The one-dimensional soft-Coulomb model of [Li–H–H]³⁺

Two electrons on a continuous line repel by w(r) = 1/√(r² + 0.25), in atomic units. Fixed nuclei of charges 3, 1 and 1 at x = −2, −0.5 and 2 attract each with v(x) = −3/√((x + 2)² + 0.25) − 1/√((x + 0.5)² + 0.25) − 1/√((x − 2)² + 0.25). E is the lowest singlet, and E′ the second singlet. Nuclear repulsion is not included.

Bounds, including those on v and orbital energies, are rounded outwards (lower ones down, upper ones up). Gaps come from the printed numbers.

Cutting the line at ±7 with Neumann conditions can only lower E, and v ≥ −0.862 outside. With one or two electrons out there, their repulsion dropped and the rest bounded as below, the energy is at least −5.250 − 0.862 = −6.112 or −2 × 0.862 = −1.724. So a lower bound for |x| < 7 holds on the whole line, up to −6.112.

At the nuclei, v(−2) = −6 − 1/√2.5 − 1/√16.25 = −6.881, v(−0.5) = −3/√2.5 − 2 − 1/√6.5 = −4.290 and v(2) = −3/√16.25 − 1/√6.5 − 2 = −3.136. Inside the cuts, orbitals 1 to 5 have energies of at least −5.250, −3.449, −2.514, −2.158, −1.500. Dropping w gives E ≥ −2 × 5.250 = −10.500.

A preliminary trial state gives E ≤ −9.12. Bazley's inequality w ≥ P[P(w + c)⁻¹P]⁻¹P − c holds for any projection P and shift c > 0. If P keeps the orbital products with energy under the cutoff −9.12 + c, all others stay at or above −9.12, and a finite matrix gives the bound. For the orbitals (1,1) alone, ⟨w⟩ ≈ 1.428 would become 1/0.6268 − 0.3 ≈ 1.295 at c = 0.3. The cutoff −8.82 keeps one singlet and gives −9.203. The best trial state's main configurations in the first eight orbitals have these uncertified weights.
orbitals | energy | in that matrix's lowest state | in the best trial state
(1,1) | −2 × 5.250 = −10.500 | 1.0000 | 0.9782
(1,2) | −5.250 − 3.449 = −8.699 | left out | 0.0089
(1,4) | −5.250 − 2.158 = −7.408 | left out | 0.0041
(2,2) | −2 × 3.449 = −6.898 | left out | 0.0033
(1,3) | −5.250 − 2.514 = −7.764 | left out | 0.0026
(1,5) | −5.250 − 1.500 = −6.750 | left out | 0.0005
(2,3) | −3.449 − 2.514 = −5.963 | left out | 0.0005
all others | – | under 0.0005 | 0.0019

Rayleigh–Ritz with walls at ±7 gives upper bounds, and gaps are relative to w's effect, 1.38.
c | cutoff | Neumann states | lower | upper | gap | time
0.3 | −8.82 | 1 | −9.21 | −9.07 | 10% | 50 ms
1.5 | −7.62 | 3 | −9.147 | −9.088 | 4.3% | 50 ms
3 | −6.12 | 8 | −9.132 | −9.112 | 1.4% | 50 ms
5 | −4.12 | 22 | −9.1267 | −9.1198 | 0.50% | 60 ms
10 | 0.88 | 99 | −9.1247 | −9.1234 | 0.094% | 80 ms
30 | 20.88 | 425 | −9.124259 | −9.124222 | 0.0027% | 0.34 s
So −9.124259 ≤ E ≤ −9.124222. Removing one electron leaves [Li–H–H]⁴⁺ in [−5.24919, −5.24918], costing 3.875032 to 3.875079.

The same method encloses the other state.
state | bound without w (inside the cuts) | main orbitals and weight | lower | upper | minus E
second singlet | −8.699 | (1,2), 82% | −7.744188 | −7.744173 | [1.380034, 1.380086]

Moving the three nuclei gives:
spacings | nuclear repulsion | that plus E | E′ − E
0.5, 1.5 | 3w(0.5) + w(1.5) + 3w(2) = 6.3303 | [−4.76235, −4.76230] | [1.95568, 1.95575]
1, 2 | 3w(1) + w(2) + 3w(3) = 4.1547 | [−5.79402, −5.79397] | [1.64258, 1.64266]
1.5, 2.5 | 3w(1.5) + w(2.5) + 3w(4) = 3.0338073 | [−6.090452, −6.090414] | [1.380034, 1.380086]
2, 3 | 3w(2) + w(3) + 3w(5) = 2.3810 | [−6.23096, −6.23091] | [1.21762, 1.21768]
3, 4 | 3w(3) + w(4) + 3w(7) = 1.6619 | [−6.44155, −6.44137] | [1.22118, 1.22138]
The total falls at each step outwards.